Thermal correlation of the spin-½ anisotropic XY antiferromagnet in a field on the hexagonal diamond lattice at T = 16

The infinite hexagonal diamond lattice has sites A, B, C and D in each cell (x,y,z). The bonds are A–B, A–B(−1,0,0), A–B(0,−1,0), A–D(0,0,−1), B–C, C–D, C–D(1,0,0), C–D(0,1,0) and their translates, where a bare letter means cell 0. Each site has Pauli matrices X, Y, Z, and H is the sum of 2 XᵢXⱼ + YᵢYⱼ over bonds and −3 Zᵢ over sites. Bound ⟨X₁X₂⟩, where spin 1 is on A and spin 2 is on B, in any equilibrium state at temperature T = 16 that has all of H's symmetries.

Bounds are rounded outwards (lower ones down, upper ones up), unless marked "about". Gaps come from the printed numbers.

In equilibrium no local operator a can lower the free energy, which gives the energy–entropy balance ⟨a†[H,a]⟩/T ≥ ⟨a†a⟩ ln(⟨a†a⟩/⟨aa†⟩). The right side is convex, and so at least its tangent (1 + t)⟨a†a⟩ − c⟨aa†⟩ whenever c ≥ eᵗ.

Number the nearby sites 3 = B(−1,0,0), 4 = B(0,−1,0), 5 = D(0,0,−1), 6 = A(1,0,0), 7 = A(0,1,0), 8 = C. Then [H, X₁] = −2iZ₁Y₂ − 2iZ₁Y₃ − 2iZ₁Y₄ − 2iZ₁Y₅ − 6iY₁ and [H, Z₁] = −4iY₁X₂ + 2iX₁Y₂ − 4iY₁X₃ + 2iX₁Y₃ − 4iY₁X₄ + 2iX₁Y₄ − 4iY₁X₅ + 2iX₁Y₅, and so on. Symmetry, with complex conjugation, reduces the averages needed below to m₁ = ⟨X₁X₂⟩, m₂ = ⟨Y₁Y₂⟩, m₃ = ⟨Z₁Z₂⟩, m₄ = ⟨Z₁⟩, m₅ = ⟨Y₁Y₅⟩, m₆ = ⟨Y₂Y₃⟩, m₇ = ⟨Y₂Y₅⟩, m₈ = ⟨X₁X₅⟩, m₉ = ⟨X₂X₃⟩, m₁₀ = ⟨X₂X₅⟩ and m₁₁ = ⟨Z₁Z₅⟩. Each inequality is scaled to whole numbers.

For a lower bound:
a = Z₂ − iX₁Y₂ − iY₁X₂ + Z₁ has ⟨a†a⟩ = 4 − 4m₁ + 4m₂ + 4m₃, ⟨aa†⟩ = 4 + 4m₁ − 4m₂ + 4m₃ and ⟨a†[H,a]⟩ = 8 − 40m₁ − 8m₂ + 8m₃ + 48m₄ − 8m₅ − 16m₆ − 8m₇ − 16m₈ + 32m₉ + 16m₁₀, and with t = 1, c = 11/4 gives 7 + 33m₁ − 39m₂ + 7m₃ + 6m₄ − m₅ − 2m₆ − m₇ − 2m₈ + 4m₉ + 2m₁₀ ≥ 0.
a = −iY₂ + X₁Z₂ + iY₁ − Z₁X₂ has ⟨a†a⟩ = 4 − 4m₁ − 4m₂ − 4m₃, ⟨aa†⟩ = 4 + 4m₁ − 4m₂ + 4m₃ and ⟨a†[H,a]⟩ = 16 − 48m₁ − 32m₂ − 16m₃ − 8m₅ + 16m₆ + 8m₇ − 16m₈ + 32m₉ + 16m₁₀, and with t = 1, c = 11/4 gives 8 + 32m₁ − 10m₂ + 36m₃ − m₅ + 2m₆ + m₇ − 2m₈ + 4m₉ + 2m₁₀ ≥ 0.
a = Z₂ − iX₁Y₂ + iY₁X₂ − Z₁ has ⟨a†a⟩ = 4 − 4m₁ − 4m₂ − 4m₃, ⟨aa†⟩ = 4 + 4m₁ + 4m₂ − 4m₃ and ⟨a†[H,a]⟩ = 24 − 56m₁ − 40m₂ − 24m₃ − 8m₅ + 16m₆ + 8m₇ − 16m₈ + 32m₉ + 16m₁₀, and with t = 3/2, c = 9/2 gives 19 + 49m₁ + 51m₂ − 19m₃ − m₅ + 2m₆ + m₇ − 2m₈ + 4m₉ + 2m₁₀ ≥ 0.
The positive operator (1 + X₁X₅)(1 + Y₁Y₅) gives 1 + m₅ + m₈ − m₁₁ ≥ 0.
The positive operator (1 − Z₅)(1 − Z₁) gives 1 − 2m₄ + m₁₁ ≥ 0.
Added with weights 16, 4, 13, 32, 32, these make 455 + 1293m₁ − m₂ + 9m₃ + 32m₄ − m₅ + 2m₆ + m₇ − 34m₈ + 132m₉ + 66m₁₀ ≥ 0. As no m exceeds 1 in size, m₁ ≥ −733/1293, about −0.567.

For an upper bound:
a = −iY₂ has ⟨a†a⟩ = 1, ⟨aa†⟩ = 1 and ⟨a†[H,a]⟩ = −12m₁ + 6m₄ − 4m₈, and with t = 0, c = 1 gives −6m₁ + 3m₄ − 2m₈ ≥ 0.
a = X₂ − iY₂ has ⟨a†a⟩ = 2 + 2m₄, ⟨aa†⟩ = 2 − 2m₄ and ⟨a†[H,a]⟩ = 12 − 12m₁ − 6m₂ + 12m₄ − 2m₅ − 4m₈, and with t = 1/2, c = 5/3 gives 26 − 18m₁ − 9m₂ − 134m₄ − 3m₅ − 6m₈ ≥ 0.
Added with weights 44, 1, these make 26 − 282m₁ − 9m₂ − 2m₄ − 3m₅ − 94m₈ ≥ 0. As no m exceeds 1 in size, m₁ ≤ 67/141, about 0.475.

Imposing this for every a on k connected sites, at 12 equally spaced t up to ±0.6875, with stationarity and positive density matrices on k + 1 sites, is a semidefinite program. Gaps are relative to the size of the last interval's midpoint, −0.148.
k | shapes of k sites | unknown averages | m₁ ≥ | m₁ ≤ | gap | time
1 | 1 | 7 | −1.000 | 0.422 | 961% | 0.06 s
2 | 2 | 25 | −0.321 | −0.022 | 202% | 0.2 s
3 | 2 | 220 | −0.230 | −0.065 | 111% | 4 s

At k = 3, the range is [−0.914, 0.914] without the balance inequalities, [−0.807, −0.057] with only the negative t, [−0.234, −0.056] with only the positive t, and [−0.237, −0.063] with four t up to ±0.5625. Leaving out stationarity gives [−0.238, −0.058]. At other temperatures, with the t spaced to suit, it is [−0.036, −0.027] at T = 64, [−0.084, −0.047] at T = 32, [−0.625, −0.053] at T = 8 and [−0.881, −0.004] at T = 4.